A two-dimensional exciton near a metal gate

At the distance d = 3 begins a metal, so v = 1/r − 1/√(r² + 36). In excitonic units the relative motion in the continuum plane has H = −½∇² + V, with V = −v. Enclose E, the second level with angular momentum m = 0.

Bounds are rounded outwards (lower ones down, upper ones up). Gaps and percentages come from the printed numbers.

Near 0, v ≈ 1/r − 1/6, and far out v ≈ 18/r³. Since V ≥ −1/r, the Coulomb level with one node, n = 3/2, gives E ≥ −1²/(2·1.5²) = −2/9.

Some values, each from the unrounded v:
r | r·v | V
0.1 | 0.983 | −9.83
0.4 | 0.933 | −2.33
1 | 0.836 | −0.836
2 | 0.684 | −0.342
3 | 0.553 | −0.184
4 | 0.445 | −0.111
6 | 0.293 | −0.0488
10 | 0.143 | −0.0143
20 | 0.0422 | −0.00211

Temple's E ≥ ⟨H⟩ − variance/(ρ − ⟨H⟩) needs a floor ρ under all but two levels of m = 0. Counting nodes in a staircase below V gives ρ = −0.0011.

Lehmann's and Ritz's bounds from (1 + (α − 2)r)exp(−αr), with a geometric sequence of α chosen afresh in each row. The moments (uncertified) are Ritz's, and the variance is that of the mixture with the highest Temple bound. Gaps are relative to the binding at the best upper bound.
functions | first α | ratio | ⟨r⟩ | ⟨v⟩ | variance | lower | upper | gap/binding | seconds, given the α
2 | 0.54 | 1.5 | 3.85 | 0.257 | 7.6e-6 | −0.08050 | −0.08039 | 0.0014 | 0.03
3 | 0.33 | 1.5 | 3.84 | 0.269 | 1.1e-6 | −0.080425 | −0.080413 | 1.5e-4 | 0.03
4 | 0.5 | 1.3 | 3.85 | 0.264 | 5.4e-8 | −0.08041814 | −0.08041772 | 5.2e-6 | 0.03
6 | 0.4 | 1.3 | 3.85 | 0.264 | 1.6e-9 | −0.080418060 | −0.080418046 | 1.7e-7 | 0.03

So −0.080418060 ≤ E ≤ −0.080418046. Half of the variance comes from r < 1.6 with two functions, and from r < 10 with 6. Relative to the binding energy, the earlier lower bound falls short of the best upper one by 176% (Coulomb).

Varying d:
d | lower | upper
1.05 | −0.001857 | −0.001856
2.1 | −0.044031 | −0.044030
3 | −0.080419 | −0.080418
4.2 | −0.113402 | −0.113401
8.4 | −0.164152 | −0.164151